Li₃H⁹⁺ as a zigzag: a lower bound from the local energy, built term by term

An electron moves around these fixed nuclei, with positions (x, y, z) in bohr:
  1: charge 1 at (1.65, 0.57, 0)
  2: charge 3 at (0.9, −0.11, 0)
  3: charge 3 at (−0.1, 0.39, 0)
  4: charge 3 at (−0.85, −0.29, 0)
E is the ground-state energy. In atomic units, without the constant repulsion between the nuclei, H = −∇²/2 + V, where V is the sum over the nuclei of −(charge)/(distance from the nucleus). Write Δ for ∇².
A variational calculation with many Gaussians gives E ≈ −11.181 (computed). The task is to prove a lower bound without a basis set.

Terms that are alike share a coefficient, and are written as sums:
  Σ is over all the nuclei
  Σ_A is over nucleus 1
  Σ_B is over nucleus 2
  Σ_C is over nucleus 3
  Σ_D is over nucleus 4
  Σ_K is over the pair (1, 2), 1.0 apart
  Σ_L is over the pair (3, 4), 1.0 apart
  Σ_M is over the pair (2, 3), 1.1 apart
Inside a sum, a is the electron's distance from the first nucleus and b from the second. So |∇a| = 1 and Δa = 2/a, and c = ∇a·∇b is the cosine of the angle between the directions to the two nuclei. Also r² = x² + y² + z².

The local energy of φ = exp(−S) is
  W = Hφ/φ = V + ΔS/2 − |∇S|²/2.
For any state ψ, integration by parts gives ⟨ψ|H − W|ψ⟩ = ∫|∇ψ − ψ∇φ/φ|²/2 ≥ 0, so E ≥ inf W (Barta's inequality). Here S must be finite inside the region. It may have cusps, but no kink across a surface, which would add a delta function to W. W is concave in the coefficients of S, so optimizing them is a convex problem with one constraint for each configuration, and only a few constraints are active. Adding a multiple of f to S changes W at the rate Δf/2 − ∇S·∇f. It can raise the best bound by at most its coefficient times the sum of these rates, weighted by the active constraints' Lagrange multipliers. Limits are for ε → 0⁺. Where W diverges, the constraint is that its leading coefficient is not negative, and the rates are those of that coefficient. The rates use the printed coefficients. Multipliers and optimized values are only computed. The multipliers add up to 1, apart from those where W diverges, and negligible ones are left out. “Proved” means that W ≥ the bound was verified for all configurations by interval arithmetic on boxes, with 1/r as a coordinate far away, and with each pole bounded through its coefficient. Proved bounds are rounded down, and the gaps and their percentages come from the bounds and E as printed.

Start with S = α Σ_A(a) + β Σ_B(a) + γ Σ_C(a) + δ Σ_D(a), a product of orbitals on all the nuclei. W's poles at the nuclei must not be negative, so α ≥ 1, β ≥ 3, γ ≥ 3 and δ ≥ 3. But far away all the ∇a are parallel, so |∇S|² tends to at least 100, and the best bound is only −50. S needs each cusp only near its own nucleus.

Each new term comes from a scan of simple ones, with additive constants sized from the variational calculation. Every candidate in turn is added, with all the coefficients roughly optimized, and one is picked by how close its bound comes to the computed E, with a penalty for a long formula. The other candidates shown are sampled afterwards, favouring those that gain, but leaving out any that beat it or nearly tie. Pairs of the candidates shown are tried too, though some may be skipped. A pair is kept only if it looks clearly better than those tried that include the term picked and have no tiny coefficient. The search also tries dropping a term that it added earlier. These tries are reported only when they are adopted.

Round 1. About 350 candidates are tried for a term ηf, including these:
  f = ln(Σ(1/(1 + a)⁴)), for which, with m for the sum, ∇m = Σ((−4/(1 + a)⁵)∇a), Δm = Σ(20/(1 + a)⁶ − 8/(a(1 + a)⁵)) and Δf = Δm/m − |∇m|²/m².
  f = xy/(0.2 + r²)², Δf = 24r²xy/(0.2 + r²)⁴ − 28xy/(0.2 + r²)³.
  f = Σ_K(ln(a + b)), Δf = Σ_K(2/(a(a + b)) + 2/(b(a + b)) − 2(1 + c)/(a + b)²).
  f = ln(Σ(1/(2 + a)⁴)), for which, with m for the sum, ∇m = Σ((−4/(2 + a)⁵)∇a), Δm = Σ(20/(2 + a)⁶ − 8/(a(2 + a)⁵)) and Δf = Δm/m − |∇m|²/m².
  f = ln(Σ_A(exp(−2.5a)) + Σ_B(exp(−2.5a)) + 1.5 Σ_C(exp(−2.5a)) + Σ_D(exp(−2.5a))).
With all the coefficients optimized again:
  f | best η | bound
  ln(Σ(1/(1 + a)⁴)) | −1.1 | −12.9
  xy/(0.2 + r²)² | no gain (meaning under about 1% of what is left to gain)
  Σ_K(ln(a + b)) | 6.4 | −47.3
  ln(Σ(1/(2 + a)⁴)) | −2.4 | −12.7
  ln(Σ_A(exp(−2.5a)) + Σ_B(exp(−2.5a)) + 1.5 Σ_C(exp(−2.5a)) + Σ_D(exp(−2.5a))) | −1.3 | −11.6
Keep ln(Σ_A(exp(−2.5a)) + Σ_B(exp(−2.5a)) + 1.5 Σ_C(exp(−2.5a)) + Σ_D(exp(−2.5a))), so that S = α Σ_A(a) + β Σ_B(a) + γ Σ_C(a) + δ Σ_D(a) + η ln(Σ_A(exp(−2.5a)) + Σ_B(exp(−2.5a)) + 1.5 Σ_C(exp(−2.5a)) + Σ_D(exp(−2.5a))).
With η = −1.32, δ = 0.25, γ = 0.1, β = 0.3 and α = −0.008, E ≥ −11.66 is proved, which leaves a gap of 0.48 to the computed E.
At the optimum, the active constraints are:
  (1) (−0.08, −0.08, 0.2), 0.51 from nucleus 3: multiplier 0.54
  (2) (−0.18, 0.61, 0), 0.23 from nucleus 3: multiplier 0.39
  (3) (1.03, −0.04, 0), 0.15 from nucleus 2: multiplier 0.07

Round 2. About 350 candidates are tried for a term ζf, including these:
  f = y²/(0.2 + r²)², Δf = 2/(0.2 + r²)² − 28y²/(0.2 + r²)³ + 24r²y²/(0.2 + r²)⁴.
  f = ln(2 Σ_A(exp(−3a)) + Σ_B(exp(−3a)) + Σ_C(exp(−3a)) + Σ_D(exp(−3a))).
  f = y²/(0.5 + r²)², Δf = 2/(0.5 + r²)² − 28y²/(0.5 + r²)³ + 24r²y²/(0.5 + r²)⁴.
  f = Σ_C(ln(1 + a)), Δf = Σ_C(2/(a(1 + a)) − 1/(1 + a)²).
  f = Σ_M(a/(0.1 + b)), Δf = Σ_M(2/(a(0.1 + b)) − 2a/(b(0.1 + b)²) − 2c/(0.1 + b)² + 2a/(0.1 + b)³).
  f = y²/√(0.5 + r²), Δf = −7y²/((0.5 + r²)√(0.5 + r²)) + 3r²y²/((0.5 + r²)²√(0.5 + r²)) + 2/√(0.5 + r²).
  f = 1/Σ(1/(0.2 + a)), for which, with m for the sum, ∇m = Σ((−1/(0.2 + a)²)∇a), Δm = Σ(2/(0.2 + a)³ − 2/(a(0.2 + a)²)) and Δf = 2|∇m|²/m³ − Δm/m².
The rates are left out, because not all their weighted sums are reliable.
With all the coefficients optimized again:
  f | best ζ | bound
  y²/(0.2 + r²)² | no gain
  ln(2 Σ_A(exp(−3a)) + Σ_B(exp(−3a)) + Σ_C(exp(−3a)) + Σ_D(exp(−3a))) | 0.55 | −11.52
  y²/(0.5 + r²)² | no gain
  Σ_C(ln(1 + a)) | −0.47 | −11.59
  Σ_M(a/(0.1 + b)) | 0.00098 | −11.64
  y²/√(0.5 + r²) | −0.035 | −11.64
  1/Σ(1/(0.2 + a)) | −0.46 | −11.62
Keep ln(2 Σ_A(exp(−3a)) + Σ_B(exp(−3a)) + Σ_C(exp(−3a)) + Σ_D(exp(−3a))), so that S = α Σ_A(a) + β Σ_B(a) + γ Σ_C(a) + δ Σ_D(a) + η ln(Σ_A(exp(−2.5a)) + Σ_B(exp(−2.5a)) + 1.5 Σ_C(exp(−2.5a)) + Σ_D(exp(−2.5a))) + ζ ln(2 Σ_A(exp(−3a)) + Σ_B(exp(−3a)) + Σ_C(exp(−3a)) + Σ_D(exp(−3a))).
With ζ = 0.55, η = −2.02, δ = 0.24, γ = 0.09, β = 0.24 and α = 0.02, E ≥ −11.54 is proved, which leaves a gap of 0.36.
At the optimum, the active constraints are:
  (1) (0.7, 0.17, 0.15), 0.38 from nucleus 2: multiplier 0.26
  (2) (−0.27, 0.64, 0), 0.30 from nucleus 3: multiplier 0.24
  (3) (−0.1, −0.02, 0.35), 0.54 from nucleus 3: multiplier 0.24
  (4) (−0.82, 0.12, 0), 0.41 from nucleus 4: multiplier 0.19
  (5) (1.01, −0.1, 0), 0.11 from nucleus 2: multiplier 0.07

Round 3. About 340 candidates are tried for a term κf, including these:
  f = Σ_L(a/(0.5 + b)), Δf = Σ_L(2/(a(0.5 + b)) − 2a/(b(0.5 + b)²) − 2c/(0.5 + b)² + 2a/(0.5 + b)³).
  f = Σ_C(ln(1 + a)).
  f = (x³ − 3xy²)/(0.5 + r²)³, Δf = −54x³/(0.5 + r²)⁴ + 162xy²/(0.5 + r²)⁴ + 48r²x³/(0.5 + r²)⁵ − 144r²xy²/(0.5 + r²)⁵.
  f = Σ_M(a/(a + b)), Δf = Σ_M(2/(a(a + b)) − 2(2 + c)/(a + b)² − 2a/(b(a + b)²) + 4a(1 + c)/(a + b)³).
  f = Σ_M(ab/(1 + a + b)), Δf = Σ_M(2a/(b(1 + a + b)) + 2b/(a(1 + a + b)) + 2c/(1 + a + b) − 2a(2 + c)/(1 + a + b)² − 2b(2 + c)/(1 + a + b)² + 4ab(1 + c)/(1 + a + b)³).
  f = Σ_L(a/(0.1 + b)), Δf = Σ_L(2/(a(0.1 + b)) − 2a/(b(0.1 + b)²) − 2c/(0.1 + b)² + 2a/(0.1 + b)³).
With all the coefficients optimized again:
  f | rates at (1), (2), (3), (4), (5) | weighted sum | best κ | bound
  Σ_L(a/(0.5 + b)) | 0.47, −0.19, −0.54, 0.94, −0.43 | 0.096 | no gain
  Σ_C(ln(1 + a)) | 0.53, −0.55, −0.69, 0.012, −1.2 | −0.24 | −0.42 | −11.46
  (x³ − 3xy²)/(0.5 + r²)³ | −2.1, −5.4, 0.013, 2.4, −1.1 | −1.5 | −0.012 | −11.51
  Σ_M(a/(a + b)) | 0.33, 0.32, 0.54, −0.12, 3.2 | 0.49 | 0.18 | −11.47
  Σ_M(ab/(1 + a + b)) | 0.19, −0.31, −0.32, −0.039, 2.7 | 0.080 | 0.16 | −11.51
  Σ_L(a/(0.1 + b)) | 0.58, −0.21, −0.59, 5.1, −0.36 | 0.90 | no gain
Keep Σ_C(ln(1 + a)), so that S = α Σ_A(a) + β Σ_B(a) + γ Σ_C(a) + δ Σ_D(a) + η ln(Σ_A(exp(−2.5a)) + Σ_B(exp(−2.5a)) + 1.5 Σ_C(exp(−2.5a)) + Σ_D(exp(−2.5a))) + ζ ln(2 Σ_A(exp(−3a)) + Σ_B(exp(−3a)) + Σ_C(exp(−3a)) + Σ_D(exp(−3a))) + κ Σ_C(ln(1 + a)).
With κ = −0.4, ζ = 0.5, η = −1.97, δ = 0.23, γ = 0.31, β = 0.25 and α = 0.02, E ≥ −11.47 is proved, which leaves a gap of 0.29.
At the optimum, the active constraints are:
  (1) (−0.85, 0.16, 0), 0.45 from nucleus 4: multiplier 0.31
  (2) (−0.08, −0.06, 0.36), 0.58 from nucleus 3: multiplier 0.3
  (3) (0.66, 0.16, 0.27), 0.45 from nucleus 2: multiplier 0.25
  (4) (1.07, −0.16, 0), 0.18 from nucleus 2: multiplier 0.11
  (5) (−0.14, 0.48, 0), 0.098 from nucleus 3: multiplier 0.03
  (6) (ε − 0.1, 0.39, 0), on nucleus 3: εW → γ − 2.27η − 2.74ζ + κ − 3 (to three digits), multiplier 0.18

Round 4. About 330 candidates are tried for a term νf, including these:
  f = ln(Σ(exp(−4a))), for which, with m for the sum, ∇m = Σ((−4 exp(−4a))∇a), Δm = Σ((16 − 8/a) exp(−4a)) and Δf = Δm/m − |∇m|²/m².
  f = Σ_M((a − b)³), Δf = Σ_M(−6a²/b + 30a + 6b²/a − 30b − 12ac + 12bc).
  f = Σ_M(b/(1 + a)), Δf = Σ_M(2/(b(1 + a)) − 2b/(a(1 + a)²) − 2c/(1 + a)² + 2b/(1 + a)³).
  f = ln(0.7 Σ_A(exp(−2.5a)) + Σ_B(exp(−2.5a)) + Σ_C(exp(−2.5a)) + Σ_D(exp(−2.5a))).
With all the coefficients optimized again:
  f | rates at (1), (2), (3), (4), (5), (6) | weighted sum | best ν | bound
  ln(Σ(exp(−4a))) | 1.65, 5.25, 0.736, −7.23, −25.3, −3.88 | 0.018 | no gain
  Σ_M((a − b)³) | −3.8, 3.2, −3.3, 18, −30, −3.8 | −0.65 | −0.016 | −11.450
  Σ_M(b/(1 + a)) | 0.064, −0.43, 0.64, −4.2, 2.9, 0.47 | −0.24 | −0.10 | −11.437
  ln(0.7 Σ_A(exp(−2.5a)) + Σ_B(exp(−2.5a)) + Σ_C(exp(−2.5a)) + Σ_D(exp(−2.5a))) | 0.87, 2.4, 0.23, −3.8, −13, −2.2 | −0.16 | −0.41 | −11.406
Keep ln(0.7 Σ_A(exp(−2.5a)) + Σ_B(exp(−2.5a)) + Σ_C(exp(−2.5a)) + Σ_D(exp(−2.5a))), so that S = α Σ_A(a) + β Σ_B(a) + γ Σ_C(a) + δ Σ_D(a) + η ln(Σ_A(exp(−2.5a)) + Σ_B(exp(−2.5a)) + 1.5 Σ_C(exp(−2.5a)) + Σ_D(exp(−2.5a))) + ζ ln(2 Σ_A(exp(−3a)) + Σ_B(exp(−3a)) + Σ_C(exp(−3a)) + Σ_D(exp(−3a))) + κ Σ_C(ln(1 + a)) + ν ln(0.7 Σ_A(exp(−2.5a)) + Σ_B(exp(−2.5a)) + Σ_C(exp(−2.5a)) + Σ_D(exp(−2.5a))).
With ν = −0.4, κ = −0.4, ζ = 0.84, η = −1.99, δ = 0.2, γ = 0.33, β = 0.19 and α = 0.035, E ≥ −11.42 is proved, which leaves a gap of 0.24.

So far, S = 0.035 Σ_A(a) + 0.19 Σ_B(a) + 0.33 Σ_C(a) + 0.2 Σ_D(a) − 1.99 ln(Σ_A(exp(−2.5a)) + Σ_B(exp(−2.5a)) + 1.5 Σ_C(exp(−2.5a)) + Σ_D(exp(−2.5a))) + 0.84 ln(2 Σ_A(exp(−3a)) + Σ_B(exp(−3a)) + Σ_C(exp(−3a)) + Σ_D(exp(−3a))) − 0.4 Σ_C(ln(1 + a)) − 0.4 ln(0.7 Σ_A(exp(−2.5a)) + Σ_B(exp(−2.5a)) + Σ_C(exp(−2.5a)) + Σ_D(exp(−2.5a)))
gives E ≥ −11.42. The gap is 2.1% of the binding energy, −E.

The search went further. Those steps are left out, as each gained little or was not proved, but they did lead to a better bound. The best one proved is E ≥ −11.386, which leaves a gap of 0.21, and comes from
  S = −0.014 Σ_A(a) + 0.26 Σ_B(a) + 0.357 Σ_C(a) + 0.19 Σ_D(a) − 1.77 ln(Σ_A(exp(−2.5a)) + Σ_B(exp(−2.5a)) + 1.5 Σ_C(exp(−2.5a)) + Σ_D(exp(−2.5a))) + 0.76 ln(2 Σ_A(exp(−3a)) + Σ_B(exp(−3a)) + Σ_C(exp(−3a)) + Σ_D(exp(−3a))) − 0.3 Σ_C(ln(1 + a)) − 0.5 ln(0.7 Σ_A(exp(−2.5a)) + Σ_B(exp(−2.5a)) + Σ_C(exp(−2.5a)) + Σ_D(exp(−2.5a))) + 0.09 Σ_M(1/(a + b)).